Interstitial ordering on the pyrochlore lattice, with V₁, V₂, V₃ and V₃′

The infinite pyrochlore lattice has sites (0,0,0), (1,1,0), (1,0,1), (0,1,1), repeated with periods (2,2,0), (2,0,2) and (0,2,2), with metric R² = x² + y² + z². Each site has an occupation n = 0 or 1, and H = Σ V nᵢnⱼ, counting each pair once, with couplings labelled by symmetry class. The particles model guest atoms in the octahedral sites of a spinel framework, ignoring any lower symmetry of the host.

class | R² | example | pairs per site
1 | 2 | (0,0,0) to (1,1,0) | 3
2 | 6 | (0,0,0) to (2,−1,1) | 6
3 | 8 | (0,0,0) to (−2,2,0), no site at its midpoint | 3
3′ | 8 | (0,0,0) to (2,2,0), a site at its midpoint | 3

Bound the least energy per site E₀ at each filling θ from 0 to 1/2, for (V₁, V₂, V₃, V₃′) = (4, 1, −1, −1) and (4, 3, 1, 1).

With spatial averages θ = ⟨n⟩ and P = ⟨nᵢnⱼ⟩, the energy per site is E = 3V₁P₁ + 6V₂P₂ + 3V₃P₃ + 3V₃′P₃′. An inequality that holds in every state of a small cluster can be averaged over all the cluster's symmetry images. That makes it a linear constraint on these moments in any configuration, periodic or not. Below, a, b, c, … are the values on a cluster's sites, in order, and brackets give the classes of their pairs. Coexisting domains of two structures attain the chord between their points (θ, E). Kanamori's method proves a chord to be E₀ by writing E minus the chord as a sum of nonnegative terms.

For (4, 1, −1, −1), E = 12P₁ + 6P₂ − 3P₃ − 3P₃′. A search of periodic cells suggests these structures, with moments (θ, P₁, P₂, P₃, P₃′):
I: the empty lattice; (0, 0, 0, 0, 0); E = 0
II: particles only where x − y + z ≡ 2 mod 4 (4-site cell); (1/4, 0, 0, 1/4, 1/4); E = −3/2
III: particles only where z ≡ 1 mod 2 (4-site cell); (1/2, 1/6, 1/6, 1/2, 1/2); E = 0

On the right triangle a (2,−2,0), b (0,0,0), c (1,0,1) [bc in class 1; ac in 2; ab in 3], the integer N = a−b+c has ⟨N⟩ = θ and ⟨N²⟩ = 3θ − 2P₁ + 2P₂ − 2P₃, so N(N−1) ≥ 0 gives L₁ = θ − P₁ + P₂ − P₃ ≥ 0.
On the right triangle a (0,0,0), b (2,2,0), c (1,0,1) [ac in 1; bc in 2; ab in 3′], (b+c−a)(b+c−a−1) ≥ 0 gives L₂ = θ − P₁ + P₂ − P₃′ ≥ 0.
Chord I–II is exact, as E + 6θ = 3L₁ + 3L₂ + 18P₁ ≥ 0.
On the regular tetrahedron a (0,0,0), b (1,1,0), c (1,0,1), d (0,1,1) [all pairs in class 1], N = a+b+c+d has ⟨N⟩ = 4θ and ⟨N²⟩ = 4θ + 12P₁, so (N−1)(N−2) ≥ 0 gives L₃ = 1 − 4θ + 6P₁ ≥ 0.
Chord II–III is exact, as E − (6θ − 3) = 3L₁ + 3L₂ + 3L₃ ≥ 0.

So at chemical potential μ the ground state has θ = 1/4 for −6 < μ < 6. A linear program at fixed θ also bounds E₀, starting from the range that the one-site moment leaves each term alone (Fréchet's inequalities). The table gives its bound at the θ of II and III as larger clusters are admitted, and the worst gap there, relative to the 3 by which III beats a random arrangement with the same θ, which has E = 3.

θ | 1/4 | 1/2 | gap
each term alone (Fréchet) | −3/2 | −3 | 100%
plus L on ≤ 3 sites | −3/2 | −3 | 100%
plus L on ≤ 4 sites | −3/2 | 0 | 0

For (4, 3, 1, 1), E = 12P₁ + 18P₂ + 3P₃ + 3P₃′. The candidates are:
I: θ = 0, E = 0
IV: particles only at (0,0,0), (3,3,0), (3,0,3), (0,3,3), with periods (4,0,0), (2,6,0), (2,0,6) (36-site cell); (1/9, 0, 0, 0, 0); E = 0
V: particles only at (0,0,0), (2,2,0), (−1,3,0), (1,5,0), (0,−1,3), (3,0,3), (−2,1,3), (1,2,3), with periods (4,4,0), (4,−4,0), (2,0,6) (48-site cell); (1/6, 0, 0, 0, 1/18); E = 1/6
VI: particles only at (0,0,0), (1,1,0), (3,3,0), (0,4,0), (1,−2,3), (0,−1,3), (2,1,3), (1,2,3), with periods (4,0,0), (2,6,0), (2,0,6) (36-site cell); (2/9, 1/27, 0, 1/27, 1/27); E = 2/3
VII: particles only where z ≡ 0 mod 3 (12-site cell); (1/3, 1/9, 0, 1/9, 1/9); E = 2
VIII: particles only at (1,3,−2), (0,3,−1), (0,0,0), (3,3,0), (1,0,1), (0,1,1), (2,3,1), (1,4,1), (2,0,2), (1,3,2), (3,0,3), (0,3,3), (0,0,4), (1,1,4), (0,4,4), (1,0,5), with periods (4,0,0), (2,6,0), (2,0,6) (36-site cell); (4/9, 5/27, 1/9, 5/27, 5/27); E = 16/3
IX: particles only at (0,−2,−2), (1,−1,−2), (2,0,−2), (3,1,−2), (0,2,−2), (1,3,−2), (0,0,0), (2,2,0), (−1,3,0), (1,5,0), (2,−1,1), (1,0,1), (0,1,1), (−1,2,1), (3,2,1), (2,3,1), (1,4,1), (0,5,1), (0,−1,3), (3,0,3), (−2,1,3), (1,2,3), (0,0,4), (1,1,4), with periods (4,4,0), (4,−4,0), (2,0,6) (48-site cell); (1/2, 2/9, 1/6, 2/9, 5/18); E = 43/6

Chord I–IV is exact, as E = 12P₁ + 18P₂ + 3P₃ + 3P₃′ ≥ 0.
On a (2,1,−1), b (1,2,−1), c (0,0,0), d (1,1,0), e (2,2,0), f (3,3,0), g (1,0,1), k (0,1,1), l (3,2,1), m (2,3,1), o (2,0,2), p (3,1,2), r (0,2,2), s (1,3,2), add these lines, whose means follow the arrows:
  o + p + r + s − 3(c + f) − 6(a + b + d + e + g + k + l + m) → −50θ
  7(cg + ck + fl + fm) + 6(ab + ad + ae + bd + be + cd + de + dg + dk + ef + el + em + gk + lm) + 3(go + kr + lp + ms) → 124P₁
  7(ac + af + bc + bf) + 6(ag + al + bk + bm + dl + dm + eg + ek) + 3(do + dr + ep + es + gr + ko + ls + mp) → 100P₂
  6(gl + km) + 3(or + ps) → 18P₃
  7(ak + am + bg + bl) + 4(co + cr + fp + fs) + 3(ce + df) → 50P₃′
  6(gm + kl) − (ao + ap + br + bs + gs + kp + lr + mo) − 2(os + pr) → 0, in a further class 4, with R² = 10
  3(cl + cm + fg + fk) + ar + as + bo + bp − 4(cp + cs + fo + fr) → 0, in a further class 5, with R² = 14
Over 2¹⁴ states the least sum is −6, so L₄ = 3 − 25θ + 62P₁ + 50P₂ + 9P₃ + 25P₃′ ≥ 0.
Chord IV–V is not proved: E − (3θ − 9/25) = (3/25)L₄ + (114/25)P₁ + 12P₂ + (48/25)P₃ ≥ 0 falls 2/75 short.
On a (1,1,0), b (2,2,0), c (1,0,1), d (0,1,1), e (2,0,2), f (0,2,2) [ab, ac, ad, cd, ce, df in 1; ae, af, bc, bd, cf, de in 2; be, bf, ef in 3], N = a+b+c+d+e+f has ⟨N⟩ = 6θ and ⟨N²⟩ = 6θ + 12P₁ + 12P₂ + 6P₃, so (N−1)(N−2) ≥ 0 gives L₅ = 1 − 6θ + 6P₁ + 6P₂ + 3P₃ ≥ 0.
On a (0,0,0), b (1,1,0), c (2,2,0), d (1,0,1), e (0,1,1), f (2,0,2), g (0,2,2) [ab, ad, ae, bc, bd, be, de, df, eg in 1; bf, bg, cd, ce, dg, ef in 2; cf, cg, fg in 3; ac, af, ag in 3′], N = a+b+c+d+e+f+g has ⟨N⟩ = 7θ and ⟨N²⟩ = 7θ + 18P₁ + 12P₂ + 6P₃ + 6P₃′, so (N−1)(N−2) ≥ 0 gives L₆ = 1 − 7θ + 9P₁ + 6P₂ + 3P₃ + 3P₃′ ≥ 0.
On a (2,1,−1), b (1,2,−1), c (0,0,0), d (1,1,0), e (2,2,0), f (1,0,1), g (0,1,1) [ab, ad, ae, bd, be, cd, cf, cg, de, df, dg, fg in 1; ac, af, bc, bg, ef, eg in 2; ag, bf, ce in 3′], N = a+b+c+d+e+f+g has ⟨N⟩ = 7θ and ⟨N²⟩ = 7θ + 24P₁ + 12P₂ + 6P₃′, so (N−1)(N−2) ≥ 0 gives L₇ = 1 − 7θ + 12P₁ + 6P₂ + 3P₃′ ≥ 0.
Chord V–VI is exact, as E − (9θ − 4/3) = (1/3)L₅ + (2/3)L₆ + (1/3)L₇ + 10P₂ ≥ 0.
On the octahedron a (2,1,−1), b (1,2,−1), c (0,0,0), d (2,2,0), e (1,0,1), f (0,1,1) [ab, ad, bd, ce, cf, ef in 1; ac, ae, bc, bf, de, df in 2; af, be, cd in 3′], N = a+b+c+d+e+f has ⟨N⟩ = 6θ and ⟨N²⟩ = 6θ + 12P₁ + 12P₂ + 6P₃′, so (N−1)(N−2) ≥ 0 gives L₈ = 1 − 6θ + 6P₁ + 6P₂ + 3P₃′ ≥ 0.
Chord VI–VII is exact, as E − (12θ − 2) = L₅ + L₈ + 6P₂ ≥ 0.
On (2,2,0), (1,0,1), (3,1,2) [all pairs in class 2], (a+b+c−1)(a+b+c−2) ≥ 0 gives L₉ = 1 − 3θ + 3P₂ ≥ 0.
On the sites of L₈, N = a+b+c+d+e+f has ⟨N⟩ = 6θ and ⟨N²⟩ = 6θ + 12P₁ + 12P₂ + 6P₃′, so (N−2)(N−3) ≥ 0 gives L₁₀ = 1 − 4θ + 2P₁ + 2P₂ + P₃′ ≥ 0.
On the sites of L₅, N = a+b+c+d+e+f has ⟨N⟩ = 6θ and ⟨N²⟩ = 6θ + 12P₁ + 12P₂ + 6P₃, so (N−2)(N−3) ≥ 0 gives L₁₁ = 1 − 4θ + 2P₁ + 2P₂ + P₃ ≥ 0.
Chord VII–VIII is exact, as E − (30θ − 8) = 2L₉ + 3L₁₀ + 3L₁₁ ≥ 0.
On a (2,1,−1), b (1,2,−1), c (3,−1,0), d (0,0,0), e (1,1,0), f (2,2,0), g (2,−1,1), k (1,0,1), l (0,1,1), m (1,−1,2), o (2,0,2), add:
  −(b + f) − 2c − 4(a + e + g + k + m + o) − 5(d + l) → −38θ
  2dl + ae + bf + cg + de + dk + ek + el + gk + gm + go + kl + km + ko + mo → 16P₁
  ac + ad + ak + bd + bl + ck + co + dg + dm + eg + eo + fl + lm + lo → 14P₂
  ag + ce → 2P₃
  al + cm + df + do + em + gl → 6P₃′
  ao − cf → 0, in class 4
  am − bc → 0, in class 5
Over 2¹¹ states the least sum is −11, so L₁₂ = 11 − 38θ + 16P₁ + 14P₂ + 2P₃ + 6P₃′ ≥ 0.
Chord VIII–IX is not proved: E − (33θ − 75/8) = (9/4)L₉ + (3/4)L₁₀ + (9/4)L₁₁ + (3/8)L₁₂ ≥ 0 falls 1/24 short.
So θ = 2/9 for 9 < μ < 12 and θ = 1/3 for 12 < μ < 30. This leaves out the structures next to an unproved chord.

The searches whose results were kept took 1 s, with candidate clusters and inequalities already listed.